The mixture A₄B₂C₂ in a three-dimensional trap, with Gaussian forces

Four bosons A of mass 3, two bosons B of mass 6 and two bosons C of mass 1 move in ℝ³, each with p²/2m + ½mx² (ħ = ω = 1). A pair at distance r has V = −0.4 exp(−r²/4) for AA, V = 0.4 exp(−r²/4) for AB, V = −0.6 exp(−r²/4) for AC, V = 0 for BB, V = 0.8 exp(−r²/4) for BC and V = 0 for CC. E is the ground-state energy.

Bounds, including those on the pairs' levels, are rounded outwards (lower ones down, upper ones up). The gap and percentages come from the printed numbers.

The total mass is 12 + 12 + 2 = 26. Post's identity makes H − 3/2 a sum of pair terms ½wp² + ½kr² + V, with k = mm′/26 and w = (m + m′)²/(26mm′). Bazley's projection certifies their levels.
pair | number | k | w | √(wk) | first order | level ≥
AA | 6 | 9/26 | 2/13 | 0.2308 | 0.3462 − 0.3174 | 0.0227
AB | 8 | 9/13 | 9/52 | 0.34615 | 0.5192 + 0.3352 | 0.8511
AC | 8 | 3/26 | 8/39 | 0.15385 | 0.2308 − 0.3897 | −0.1954
BB | 1 | 18/13 | 2/13 | 0.46154 | 0.6923 + 0 | 0.6923
BC | 4 | 3/13 | 49/156 | 0.2692 | 0.4038 + 0.5450 | 0.8934
CC | 1 | 1/26 | 2/13 | 0.07692 | 0.1154 + 0 | 0.1153
So E ≥ 1.5 + 6 × 0.0227 + 8 × 0.8511 − 8 × 0.1954 + 0.6923 + 4 × 0.8934 + 0.1153 = 11.2630.

The internal kinetic energy of A₄, B₂ and C₂ can be reshared, since any normalized mix of pᵢ − P/N, pⱼ − P′/N′ and two species' relative momentum is conjugate to r, with P and P′ their total momenta. A share s from N bosons of total mass M gives like pairs w = 4s/M, and n unlike pairs √w = Σ√(s(N − 1)²/Mn) + √((M + M′)²/26MM′n). A gives 0.541 (was 6/13) to AA, 0.302 (was 6/13) to AB and 0.157 (was 1/13) to AC; B gives 0.429 (was 6/13) to AB, 0.546 (was 6/13) to BB and 0.025 (was 1/13) to BC; C gives 0.847 (was 6/13) to AC, 0.095 (was 6/13) to BC and 0.058 (was 1/13) to CC (0.91 s to optimize).
pair | w, rounded down | √(wk) | first order | level ≥
AA | 0.541 × 1/3 ≥ 0.18033 | 0.24984 | 0.3748 − 0.3119 | 0.0567
AB | [√(0.302 × 3/32) + √(0.429 × 1/96) + √(1/52)]² ≥ 0.13971 | 0.3110 | 0.4665 + 0.3410 | 0.8043
AC | [√(0.157 × 3/32) + √(0.847 × 1/16) + √(49/1248)]² ≥ 0.30200 | 0.18667 | 0.2800 − 0.3605 | −0.1171
BB | 0.546 × 1/3 ≥ 0.18200 | 0.501996 | 0.7530 + 0 | 0.7529
BC | [√(0.025 × 1/48) + √(0.095 × 1/8) + √(49/624)]² ≥ 0.16975 | 0.1979 | 0.2969 + 0.5978 | 0.8330
CC | 0.058 × 2 ≥ 0.11600 | 0.06679 | 0.1002 + 0 | 0.1001
Now E ≥ 1.5 + 6 × 0.0567 + 8 × 0.8043 − 8 × 0.1171 + 0.7529 + 4 × 0.8330 + 0.1001 = 11.5228.

From above take exp(−½Σar²), with a = 0.42 for AA, 0.61 for AB, 0.19 for AC, 1.4 for BB, 0.12 for BC and 0.044 for CC. A pair has ⟨r²⟩ = (3/2)R and ⟨exp(−r²/4)⟩ = (1 + R/4)^(−3/2), where R is its resistance in a network of conductances a. Modes within A have stiffness 4 × 0.42 + 2 × 0.61 + 2 × 0.19 = 3.28, within B have stiffness 4 × 0.61 + 2 × 1.4 + 2 × 0.12 = 5.48 and within C have stiffness 4 × 0.19 + 2 × 0.12 + 2 × 0.044 = 1.088. Energies are rounded up.
pair | R | (3/4)a(1/m + 1/m′) | (3/4)kR | ⟨V⟩ | all such pairs
AA | 2/3.28 ≈ 0.609756 | 0.21000 | 0.15831 | −0.32332 | 0.26994
AB | (3/4)/3.28 + (1/2)/5.48 + 1/5.2448 ≈ 0.510564 | 0.22875 | 0.26511 | 0.33405 | 6.62328
AC | (3/4)/3.28 + (1/2)/1.088 + 1/1.957 ≈ 1.1992 | 0.19000 | 0.10378 | −0.40488 | −0.88880
BB | 2/5.48 ≈ 0.364964 | 0.35000 | 0.37901 | 0 | 0.72901
BC | (1/2)/5.48 + (1/2)/1.088 + 1/1.639 ≈ 1.160928 | 0.10500 | 0.20093 | 0.54587 | 3.40720
CC | 2/1.088 ≈ 1.8382 | 0.06600 | 0.05303 | 0 | 0.11903
With the centre of mass, E ≤ 11.7597.

So 11.5228 ≤ E ≤ 11.7597. The gap 0.2369 is 2.4% of the trial state's Σ|⟨V⟩| = 10.0, and resharing closed 52% of Post's. Gaussians of the unrounded widths overshoot the reshared levels by totals of 0.0006 for AA, 0.0007 for AB, 0.0390 for AC, 0.0001 for BB, 0.0938 for BC and 0.0003 for CC, leaving 0.1024 for the trial state's extra kinetic energy and rounding. Attraction wins, as E is below the free 12.

Changing only AB gives:
V for AB | A's share to AB | Post | reshared | upper
−0.4 exp(−r²/4) | 0.401 | 5.903 | 6.110 | 6.357
0.2 exp(−r²/4) | 0.329 | 9.942 | 10.181 | 10.420
0.8 exp(−r²/4) | 0.243 | 13.855 | 14.178 | 14.412